A two-dimensional exciton in a trap: a lower bound from the local energy, built term by term

Particles 1 and 2 move in the xy plane with masses 1 and 1 and charges −1 and 1, around a fixed centre. The distances of 1 and 2 from the centre are a and b, and from each other u. Throughout, ∇² stands for Σ∇ᵢ²/mᵢ and ∇f·∇g for Σ∇ᵢf·∇ᵢg/mᵢ, summed over the moving particles. Harmonic traps of frequencies 0.8 and 0.25 pull 1 and 2 towards the centre. E is the ground-state energy. In units with ħ = 1, in which the Coulomb energy of unit charges at unit distance is 1,
  H = −∇²/2 + V, with V = −1/u + 8a²/25 + b²/32.
A large variational calculation gives E ≈ −0.31503 (computed). The task is to prove a lower bound without a basis set.

The configurations are |a − b| ≤ u ≤ a + b. The cosines of the triangle's angles at 1, 2 and the centre are c₁ = (a² + u² − b²)/(2au), c₂ = (b² + u² − a²)/(2bu) and c = (a² + b² − u²)/(2ab). The lowest state is unique and has no nodes, so it is a function of a, b and u. With Δ = ∇²,
  |∇a|² = 1, |∇b|² = 1, |∇u|² = 2, ∇a·∇b = 0, ∇a·∇u = c₁, ∇b·∇u = c₂, Δa = 1/a, Δb = 1/b, Δu = 2/u.

The local energy of φ = exp(−S) is
  W = Hφ/φ = V + ΔS/2 − |∇S|²/2.
For any state ψ of this form, integration by parts gives ⟨ψ|H − W|ψ⟩ = ∫|∇ψ − ψ∇φ/φ|²/2 ≥ 0, so E ≥ inf W (Barta's inequality). Here S must be finite inside the region. It may have cusps, but no kink across a surface, which would add a delta function to W. W is concave in the coefficients of S, so optimizing them is a convex problem with one constraint for each configuration, and only a few constraints are active. Adding a multiple of f to S changes W at the rate Δf/2 − ∇S·∇f. It can raise the best bound by at most its coefficient times the sum of these rates, weighted by the active constraints' Lagrange multipliers. Limits are for ε → 0⁺. Where W diverges, the constraint is that its leading coefficient is not negative, and the rates are those of that coefficient. The rates use the printed coefficients. Multipliers and optimized values are only computed. The multipliers add up to 1, apart from those where W diverges, and negligible ones are left out. “Proved” means that W ≥ the bound, with its denominators cleared, was verified rigorously for all configurations by Bernstein subdivision. Proved bounds are rounded down, and the gaps and their percentages come from the bounds and E as printed.

Start with S = αu + βa² + γb², for which
  W = (α − 1)/u − α² + 2β + 2γ + 2(4 − 25β²)a²/25 − 2αβac₁ + (1 − 64γ²)b²/32 − 2αγbc₂.
With γ = 0.03, β = 0.2 and α = 1, E ≥ −0.74 is proved, which leaves a gap of 0.42 to the computed E.
At the optimum, the active constraints are:
  (1) a = 0.77, b = 0.95, u = 1.72 (in line on opposite sides of the centre): multiplier 1
  (2) a = ε, b = 2ε, u = ε (both at the centre, in line on the same side of the centre): εW → α − 1, multiplier 1.8

Each new term comes from a scan of simple ones, with constants sized from the variational wave function. Every candidate in turn is added, with all the coefficients roughly optimized, and one is picked by how much of the gap it closes, with a penalty for a long Δf. The other candidates shown are sampled afterwards, favouring those that gain, but leaving out any that beat it or nearly tie. Pairs of the candidates shown are tried too, though some may be skipped. A pair is kept only if it looks clearly better than those tried that include the term picked and have no tiny coefficient. The search also tries dropping a term that it added earlier, or changing any constant in it. These tries are reported only when they are adopted.

Round 1. About 190 candidates are tried for a term δf, including these:
  f = 1/(1 + a + b + u), Δf = −1/(a(1 + a + b + u)²) − 1/(b(1 + a + b + u)²) − 2/(u(1 + a + b + u)²) + 4(2 + c₁ + c₂)/(1 + a + b + u)³. It makes εW → −δ/18 at a = 1 + ε, b = ε, u = 1, so δ ≤ 0.
  f = ln(1 + u²), Δf = 8/(1 + u²)².
  f = ln(3 + u), Δf = 2/(u(3 + u)) − 2/(3 + u)².
  f = ln(3 + u²), Δf = 24/(3 + u²)².
With all the coefficients optimized again:
  f | rates at (1), (2) | weighted sum | best δ | bound
  1/(1 + a + b + u) | 0.24, −1.8 | −3 | no gain (meaning under about 1% of what is left to gain)
  ln(1 + u²) | −1.8, 0 | −1.8 | −0.025 | −0.70
  ln(3 + u) | −0.42, 0.33 | 0.17 | 1.2 | −0.60
  ln(3 + u²) | −1.0, 0 | −1 | −0.090 | −0.68
Keep ln(3 + u), so that S = αu + βa² + γb² + δ ln(3 + u).
With δ = 1.2, γ = 0.1, β = 0.25 and α = 0.62, E ≥ −0.61 is proved, which leaves a gap of 0.29.
At the optimum, the active constraints are:
  (1) a = 0.74, b = 0.38, u = 0.36 (in line on the same side of the centre): multiplier 0.85
  (2) a = 0.8, b = 4.8, u = 5.6 (in line on opposite sides of the centre): multiplier 0.15

Round 2. About 190 candidates are tried for a term ηf, including these:
  f = ln(5 + b²), Δf = 20/(5 + b²)².
  f = (u − a)²/(2 + a + u)³, Δf = −2(u − a)/(a(2 + a + u)³) + 4(u − a)/(u(2 + a + u)³) + 2(3 − 2c₁)/(2 + a + u)³ − 3(u − a)²/(a(2 + a + u)⁴) − 6(u − a)²/(u(2 + a + u)⁴) − 12(u − a)/(2 + a + u)⁴ + 12(3 + 2c₁)(u − a)²/(2 + a + u)⁵. It makes εW → −η/18 at a = ε, b = 1 + ε, u = 1, so η ≤ 0.
  f = ln(3 + b), Δf = 1/(b(3 + b)) − 1/(3 + b)². It makes εW → η/6 at a = 1 + ε, b = ε, u = 1, so η ≥ 0.
  f = ln(10 + a² + b² + u²), Δf = 4(40 + 3a² + 3b²)/(10 + a² + b² + u²)².
With all the coefficients optimized again:
  f | rates at (1), (2) | weighted sum | best η | bound
  ln(5 + b²) | 0.51, −0.58 | 0.35 | 0.56 | −0.463
  (u − a)²/(2 + a + u)³ | 0.043, 0.022 | 0.040 | no gain
  ln(3 + b) | 0.61, −0.22 | 0.49 | 0.44 | −0.535
  ln(10 + a² + b² + u²) | 0.45, −0.73 | 0.27 | 0.82 | −0.509
Keep ln(5 + b²), so that S = αu + βa² + γb² + δ ln(3 + u) + η ln(5 + b²).
With η = 0.6, δ = 3, γ = 0.12, β = 0.29 and α = 0.05, E ≥ −0.47 is proved, which leaves a gap of 0.15.
At the optimum, the active constraints are:
  (1) a = 0.06, b = 1.61, u = 1.67 (in line on opposite sides of the centre): multiplier 0.4999
  (2) a = 1.3, b = 1.05, u = 0.25 (in line on the same side of the centre): multiplier 0.44
  (3) a = 0.14, b = 0.81, u = 0.67 (in line on the same side of the centre): multiplier 0.06
  (4) a = 1, b = 61, u = 60 (in line on the same side of the centre): multiplier 0.0001

Round 3. About 190 candidates are tried for a term ζf, including these:
  f = 1/(2 + b + u), Δf = −1/(b(2 + b + u)²) − 2/(u(2 + b + u)²) + 2(3 + 2c₂)/(2 + b + u)³. It makes εW → −ζ/18 at a = 1 + ε, b = ε, u = 1, so ζ ≤ 0.
  f = a²/(5 + b + u), Δf = 4/(5 + b + u) − a²/(b(5 + b + u)²) − 2a²/(u(5 + b + u)²) − 4ac₁/(5 + b + u)² + 2a²(3 + 2c₂)/(5 + b + u)³. It makes εW → −ζ/72 at a = 1 + ε, b = ε, u = 1, so ζ ≤ 0.
  f = bu/(5 + b + u), Δf = 2b/(u(5 + b + u)) + u/(b(5 + b + u)) + 2c₂/(5 + b + u) − 2b(3 + c₂)/(5 + b + u)² − u(3 + 2c₂)/(5 + b + u)² + 2bu(3 + 2c₂)/(5 + b + u)³. It makes εW → ζ/12 at a = 1 + ε, b = ε, u = 1, so ζ ≥ 0.
  f = abu/(10 + a + b + u)². It makes εW → ζ/288 at a = 1 + ε, b = ε, u = 1, so ζ ≥ 0.
  f = u²/(5 + a + b), Δf = 8/(5 + a + b) − u²/(a(5 + a + b)²) − u²/(b(5 + a + b)²) − 4u(c₁ + c₂)/(5 + a + b)² + 4u²/(5 + a + b)³. It makes εW → −ζ/72 at a = 1 + ε, b = ε, u = 1, so ζ ≤ 0.
With all the coefficients optimized again:
  f | rates at (1), (2), (3), (4) | weighted sum | best ζ | bound
  1/(2 + b + u) | 0.12, −0.22, 0.21, 0.0019 | −0.024 | no gain
  a²/(5 + b + u) | 0.23, −0.57, 0.35, 0.010 | −0.11 | −0.51 | −0.427
  bu/(5 + b + u) | −0.37, 0.13, −0.040, −7.2 | −0.13 | no gain
  abu/(10 + a + b + u)² | 0.12, 0.0098, 0.011, −0.0082 | 0.065 | 1.8 | −0.452
  u²/(5 + a + b) | −0.98, 0.39, 0.17, −14 | −0.31 | −0.78 | −0.431
Keep a²/(5 + b + u), so that S = αu + βa² + γb² + δ ln(3 + u) + η ln(5 + b²) + ζa²/(5 + b + u).
With ζ = −0.5, η = 0.6, δ = 2.8, γ = 0.12, β = 0.378 and α = 0.096, E ≥ −0.429 is proved, which leaves a gap of 0.11.
At the optimum, the active constraints are:
  (1) a = 0.09, b = 0.44, u = 0.35 (in line on the same side of the centre): multiplier 0.53
  (2) a = 0.66, b = 2.08, u = 2.74 (in line on opposite sides of the centre): multiplier 0.29
  (3) a = 2.1, b = 1.8, u = 0.3 (in line on the same side of the centre): multiplier 0.18

Round 4. Try other constants in the term ln(3 + u), written as ln(k + u):
  k = 0.5: −0.596
  k = 1: −0.522
  k = 10: −0.408
Keep k = 10, so that S = αu + βa² + γb² + δ ln(10 + u) + η ln(5 + b²) + ζa²/(5 + b + u).
With ζ = −0.6, η = 0.5, δ = 22, γ = 0.125, β = 0.396 and α = −1.197, E ≥ −0.41 is proved, which leaves a gap of 0.095.
At the optimum, the active constraints are:
  (1) a = 0.21, b = 1.17, u = 1.38 (in line on opposite sides of the centre): multiplier 0.61
  (2) a = 0.11, b = 0.08, u = 0.19 (in line on opposite sides of the centre): multiplier 0.25
  (3) a = 2.44, b = 2.07, u = 0.37 (in line on the same side of the centre): multiplier 0.14
  (4) a = 1, b = 1/ε + 1, u = 1/ε (particle 2 far away, in line on the same side of the centre): ε²W → 1/32 − 2γ², multiplier 0.69

Round 5. About 180 candidates are tried for a term κf, including these:
  f = (b − u)²/(5 + b + u)², Δf = 2(b − u)/(b(5 + b + u)²) − 4(b − u)/(u(5 + b + u)²) + 2(3 − 2c₂)/(5 + b + u)² − 2(b − u)²/(b(5 + b + u)³) − 4(b − u)²/(u(5 + b + u)³) + 8(b − u)/(5 + b + u)³ + 6(3 + 2c₂)(b − u)²/(5 + b + u)⁴.
  f = ln(3 + a²), Δf = 12/(3 + a²)².
  f = (b − u)²/(5 + b + u)³, Δf = 2(b − u)/(b(5 + b + u)³) − 4(b − u)/(u(5 + b + u)³) + 2(3 − 2c₂)/(5 + b + u)³ − 3(b − u)²/(b(5 + b + u)⁴) − 6(b − u)²/(u(5 + b + u)⁴) + 12(b − u)/(5 + b + u)⁴ + 12(3 + 2c₂)(b − u)²/(5 + b + u)⁵.
  f = 1/(5 + b + u), Δf = −1/(b(5 + b + u)²) − 2/(u(5 + b + u)²) + 2(3 + 2c₂)/(5 + b + u)³.
  f = b/(3 + b), Δf = 1/(b(3 + b)) − 3/(3 + b)² + 2b/(3 + b)³.
With all the coefficients optimized again:
  f | rates at (1), (2), (3), (4) | weighted sum | best κ | bound
  (b − u)²/(5 + b + u)² | 0.012, 0.016, 0.13, 0 | 0.030 | no gain
  ln(3 + a²) | 0.53, 0.59, −1.3, 0 | 0.29 | 0.096 | −0.388
  (b − u)²/(5 + b + u)³ | 0.0015, 0.0026, 0.019, 0 | 0.0042 | no gain
  1/(5 + b + u) | 0.049, −0.27, −0.0051, 0 | −0.038 | −0.26 | −0.406
  b/(3 + b) | −0.18, 1.6, 0.027, 0 | 0.29 | 0.015 | −0.407
Keep ln(3 + a²), so that S = αu + βa² + γb² + δ ln(10 + u) + η ln(5 + b²) + ζa²/(5 + b + u) + κ ln(3 + a²).
With κ = 0.1, ζ = −0.7, η = 0.5, δ = 22, γ = 0.125, β = 0.393 and α = −1.197, E ≥ −0.39 is proved, which leaves a gap of 0.075.

So far, S = −1.197u + 0.393a² + 0.125b² + 22 ln(10 + u) + 0.5 ln(5 + b²) − 0.7a²/(5 + b + u) + 0.1 ln(3 + a²)
gives E ≥ −0.39. The gap is 18% of the first one. Optimized, all the terms give −0.388, and leaving out one that was added earlier would give:
  without ln(10 + u): −0.69
  without ln(5 + b²): −0.507
  without a²/(5 + b + u): −0.446

The search went further. Those steps are left out, as each gained little or was not proved, but they did lead to a better bound. The best one proved is E ≥ −0.386, which leaves a gap of 0.071, and comes from
  S = −1.21u + 0.4a² + 0.125b² + 22 ln(10 + u) + 0.55 ln(5 + b²) − 0.74a²/(5 + b + u) + 0.1 ln(3 + a²) − 0.03/(1 + a + b + u).